Torsional levels of 3-phenylisoxazole

Let φ be the N–C–C–C dihedral angle of 3-phenylisoxazole (SMILES c1ccc(-c2ccon2)cc1). In cm⁻¹, on 2π-periodic functions,

H = −F d²/dφ² + V, F = 0.513, V = 362 − 492 cos 2φ + 144 cos 4φ + 19 cos 6φ.

V was fitted to MP2/def2-TZVP energies along a relaxed scan (rms error 2 cm⁻¹), and F to the inverse reduced moment of inertia; the rounded numbers define H. Let E₀ < E₁ < … be the levels whose states are even in φ and have period π. Bound the ground level E₀ and the spacings above it, and find what they prove about the shape of 3-phenylisoxazole. All claims are about this model, not about experiment.

Bounds, including derived ones, the tabulated min U and any figure marked "at least" or "at most", are rounded outwards (lower ones down, upper ones up). Percentages come from the printed numbers.

Between 0° and 90°, V peaks at 0° (33.0) and 90° (979.0). The well at 21° has V = 0.24 and V″ = 1663.4, so its harmonic quantum is √(2·0.513·1663.4) = 41.31 and its harmonic ground level 20.90.

For any S(φ), Barta's inequality with exp S gives E₀ ≥ min U, where U = V − 0.513(S″ + S′²). A cosine series S makes U a polynomial in cos 2φ, whose minimum is checked by Sturm's theorem.

S = 10.6 cos 2φ − 3.2 cos 4φ gives U ≈ 204.69 − 331.04 cos 2φ + 233.02 cos 4φ − 120.21 cos 6φ + 42.02 cos 8φ, with the minima 11.98 at 19° and 12.43 at 47°.

S = −0.265 cos 2φ + 2.202 cos 4φ − 1.452 cos 6φ gives a U with the minima 15.55 at 15° and 15.55 at 28°.

S = 11.336 cos 2φ − 4.3747 cos 4φ + 0.889 cos 6φ − 0.425 cos 8φ gives a U with the minima 16.00 at 14°, 16.01 at 27° and 16.16 at 66°.

cosines in S | best min U found | distance to the upper bound 17.389415, relative to the zero-point energy 17.1 | time
1 | 0.8 | 97% | 60 ms
2 | 11.9 | 32% | 90 ms
3 | 15.5 | 11% | 100 ms
4 | 15.9 | 8.7% | 200 ms
6 | 16.95 | 2.6% | 300 ms
8 | 17.20 | 1.1% | 400 ms
12 | 17.363 | 0.15% | 1.2 s

Excited levels need another argument. Keep cos mφ for even m ≤ M. Within the omitted waves H ≥ 0.513m², and only the first 3 of them couple back, so a finite matrix bounds every level from below. That floor passes E₁ only from m ≈ √(44.57/0.513) = 9.3. The upper ends are Ritz values, and the results after this table use M = 36.

M | E₀ | E₁ | time
6 | [−115, 23] | [16, 104] | 5 ms
12 | [−49, 18] | [17, 47] | 7 ms
18 | [17.373, 17.393] | [44.35, 44.60] | 7 ms
24 | [17.389356, 17.389443] | [44.57039, 44.57055] | 8 ms
30 | [17.389414, 17.389415] | [44.570424, 44.570426] | 10 ms
36 | [17.389414, 17.389415] | [44.570424, 44.570425] | 10 ms

In this table Barta's bound with 4 cosines is passed at M = 18. The lowest harmonic level, 20.90, is too high by at least 3.5.

With E₁ in [44.570424, 44.570425], the spacing E₁ − E₀ is 27.181 to 27.182. The same truncation works in the other sectors, where the bounds are subtracted before rounding. Among sin mφ with even m, the lowest level is 2.8316 to 2.8317 above E₀. Among cos mφ with odd m, the lowest level is at most 2×10⁻⁹ above E₀. Among sin mφ with odd m, the lowest level is 2.8316 to 2.8317 above E₀. E₀ is about 15.6 below the lowest peak, at 0°.

Gaps and ratios use the printed bounds unless stated. Intermediate decimals and uncertified values are each rounded from full precision.